Three strictly correlated electrons in a dot of 10 squares

In the continuous plane, the density ρ is constant on unit squares, listed with their lowest corners: A (3,0) 0.7, B (2,1) 0.3, C (3,1) 0.3, D (0,2) 0.1, E (1,2) 0.2, F (2,2) 0.2, G (3,2) 0.2, H (1,3) 0.7, J (2,3) 0.2, K (3,3) 0.1. Pairs at distance d repel with w = 1/√(d² + 1). V is the least mean repulsion of any plan, a joint distribution of the 3 positions with density ρ.

Bounds on V are rounded outwards (lower ones down, upper ones up), and the constant κ is rounded up. Gaps come from the printed numbers.

With ∫rρ = (7.7, 6.5) and ∫r²ρ = 41.00, the mean d² of a pair is at most (41.00 − 101.54/3) ≈ 7.15, which would need a fixed centre of mass. As w is falling and convex in d², V ≥ 1.050.

A plan on cell centres becomes a continuous one, with the same distances, when all particles slide together across their cells. This one gives V ≤ 1.228:
probability | cells | d² | repulsion, rounded
0.2 | ABH | 2, 13, 5 | 0.5774 + 0.2673 + 0.4082 = 1.2529
0.1 | AEK | 8, 9, 5 | 0.3333 + 0.3162 + 0.4082 = 1.0577
0.2 | AFH | 5, 13, 2 | 0.4082 + 0.2673 + 0.5774 = 1.2529
0.2 | AGH | 4, 13, 5 | 0.4472 + 0.2673 + 0.4082 = 1.1227
0.1 | BCH | 1, 5, 8 | 0.7071 + 0.4082 + 0.3333 = 1.4486
0.1 | CDJ | 10, 5, 5 | 0.3015 + 0.4082 + 0.4082 = 1.1179
0.1 | CEJ | 5, 5, 2 | 0.4082 + 0.4082 + 0.5774 = 1.3938

For a lower bound, take any plan and round each coordinate up or down at random, independently and without bias, to a mesh of spacing h. That adds a variance of h²/6 on average, so if w″ ≤ κ the repulsion rises by at most κh²/6 for each pair and axis, or κh² in all. Here w″ peaks at d² = 1.5, and κ = 0.203 suffices. Whatever the plan, each cell's weight goes equally to its corners, giving node occupations m. So for any potential u on the nodes, the rounded plan costs at least the mesh bound, Σmu + min(repulsion − Σu), minimized over all their configurations. For h = 1, with an optimal u rounded:
y = 0, x = 3, 4: m = 0.175, 0.175; u = 0.061, 0
y = 1, x = 2, 3, 4: m = 0.075, 0.325, 0.25; u = 0.207, 0.275, 0.151
y = 2, x = 0, 1, 2, 3, 4: m = 0.025, 0.075, 0.175, 0.25, 0.125; u = 0.001, 0.224, 0.369, 0.427, 0.231
y = 3, x = 0, 1, 2, 3, 4: m = 0.025, 0.25, 0.325, 0.175, 0.075; u = 0.023, 0.224, 0.431, 0.335, 0.164
y = 4, x = 1, 2, 3, 4: m = 0.175, 0.225, 0.075, 0.025; u = 0.115, 0.208, 0.165, 0.018
Rounded down, Σmu is 0.7176 and the minimum is 0.3937, with particles at (3, 1), (2, 3) and (4, 3).

Finer meshes, with upper bounds from sliding plans across cells of side h (the best of which stands for V in gap/V), give
h | nodes | mesh bound | κh², rounded up | V ≥ | V ≤ | gap/V | time
1 | 19 | 1.111 | 0.203 | 0.908 | 1.228 | 28% | 0.02 s
1/2 | 57 | 1.143 | 0.051 | 1.092 | 1.172 | 6.9% | 0.04 s
1/3 | 115 | 1.150 | 0.023 | 1.127 | 1.164 | 3.2% | 0.2 s
1/4 | 193 | 1.1523 | 0.0127 | 1.1396 | 1.1603 | 1.8% | 0.8 s
1/6 | 409 | 1.1543 | 0.0057 | 1.1486 | 1.1578 | 0.79% | 5 s

Averages over the finest plan (uncertified):
one electron in | the others' centre | nearest neighbour
A, around (3.5, 0.5) | (2.2, 2.9) | 2.1
B, around (2.5, 1.5) | (2.8, 2.4) | 1.9
C, around (3.5, 1.5) | (2.0, 2.5) | 2.0
D, around (0.5, 2.5) | (2.9, 2.2) | 2.1
E, around (1.5, 2.5) | (3.1, 2.3) | 2.0
F, around (2.5, 2.5) | (2.4, 2.1) | 1.9
G, around (3.5, 2.5) | (2.3, 1.9) | 2.0
H, around (1.5, 3.5) | (3.2, 1.4) | 2.1
J, around (2.5, 3.5) | (2.3, 1.7) | 2.0
K, around (3.5, 3.5) | (2.2, 1.9) | 2.2